Ground state of 7 particles with the logarithmic repulsion −ln r on a prolate spheroid

7 identical classical particles lie on the spheroid ρ² + (z/1.5)² = 1 (ρ is the distance from the z axis). Each of the 21 pairs adds v = −ln r, with r the straight-line distance. Enclose the lowest energy E₀ over all configurations.

Bounds are rounded outwards (lower ones down, upper ones up). Gaps come from the printed bounds.

The tangent in r² at r = 2.29 gives v ≥ −0.32856 − 0.095346r² (rounded outwards). All points lie in a ball of squared radius 2.25, so Σ_pairs r² ≤ 110.25, and E₀ ≥ −17.42. A regular 7-gon at ρ = 1 has the distances 0.868, 1.564, 1.95. Unrounded, they give v = 0.142, −0.447, −0.668, so E₀ ≤ −6.81.

The best of 600 numerical descents (point group C2), with its particles grouped by place on the meridian, and with distances and energies from the unrounded positions:
particles | ρ | z | azimuths φ (°) | nearest r
1 | 0.299 | 1.432 | 0 | 0.988
1 | 0.673 | 1.11 | 215 | 0.988
1 | 0.896 | 0.667 | 92 | 1.224
1 | 1 | 0 | 322 | 1.633
1 | 0.896 | −0.667 | 192 | 1.224
1 | 0.673 | −1.11 | 69 | 0.988
1 | 0.299 | −1.432 | 284 | 0.988
Pairs between rows add −11.9826. The total, verified and rounded up, gives E₀ ≤ −11.9826.

Let K(x, x′) = Σ_m K_m(s, s′) cos m(φ − φ′), s being the place on the meridian. If each K_m is a positive semidefinite form in a few functions of s, then Σ_ij K, with i = j included, is a sum of squares. Subtracting it and sharing the one-body terms among the pairs gives E₀ ≥ 21 min [v − 2K(x, x′) + W(x) + W(x′)] with W = −K(x, x)/6. With functions adapted to the trial configuration above, a semidefinite program picks K at sampled positions, and the minimum is then bounded rigorously on small cells that cover all positions. Its dual, the relaxed optimum, is a pair distribution that no configuration need have. The table gives its (uncertified) particle count and mean z in zones cut midway between the rows above, omitting zones with under 0.01 and merging neighbours whose means nearly coincide. Gaps are relative to 7a|v′(a)| = 7.00, with a = 0.988 the median nearest distance.
functions for m = 0, 1, … | relaxed optimum | lower bound | gap | seconds
3 1 | 1.42 at 1.4, 1.14 at 1.09, 0.96 at 0.6, 0.01 at −0.14, 0.93 at −0.64, 1.14 at −1.11, 1.4 at −1.39 | −13.37 | 20% | 4.9
4 2 1 | 1.98 at 1.5, 0.01 at 1.05, 1.45 at 0.45, 0.2 at −0.09, 1.39 at −0.46, 1.97 at −1.5 | −12.717 | 10% | 4.4
6 4 3 1 | 1.3 at 1.48, 0.67 at 0.92, 0.98 at 0.63, 1.11 at −0.01, 0.88 at −0.6, 0.76 at −0.92, 1.3 at −1.48 | −12.0729 | 1.3% | 4.9
8 6 5 4 2 | 1.07 at 1.42, 0.96 at 1.1, 0.78 at 0.66, 1.4 at ≈0, 0.76 at −0.66, 0.88 at −1.08, 1.15 at −1.41 | −11.9973 | 0.21% | 6.4
11 9 8 6 5 4 2 1 | 1.35 at 1.38, 0.72 at 1.04, 0.74 at 0.64, 1.41 at ≈0, 0.67 at −0.64, 0.78 at −1.03, 1.33 at −1.38 | −11.9910 | 0.12% | 8.3

Of the best kernel's gap of 0.0084 (with shares from unrounded values), 35% is the trial's Σ_ij K, led by m = 1 (24%) and m = 0 (8%). Passing from sampled positions to whole cells loses 17%, and the rest is pairs above the minimum.

The number n of particles with |z| < 1.5 cos(5π/32) ≈ 1.323 is 5 in the trial and 4.58 in the best kernel's relaxed optimum. Adding up the table's zones by their means would give 4.32, but the cut runs through a zone. Once n is fixed, pairs with two, one or no particles there can have separate minima. For n = 5 a new kernel gives 10 × (−0.5709564) + 10 × (−0.5709934) + 1 × (−0.5709951) ≥ −11.9905. One more kernel is made for n = 0 to 4 together and one for n = 6 to 7 together (25 s in all), and each n takes the best bound from any kernel, the earlier ones included:
n | E, at least
0 to 1 | −11.9867
2 | −11.9873
3 | −11.9886
4 to 5 | −11.9905
6 | −11.9899
7 | −11.9893
No value of n is ruled out. In all, −11.9905 ≤ E₀ ≤ −11.9826, a gap of 0.11% against the tangent's 78%.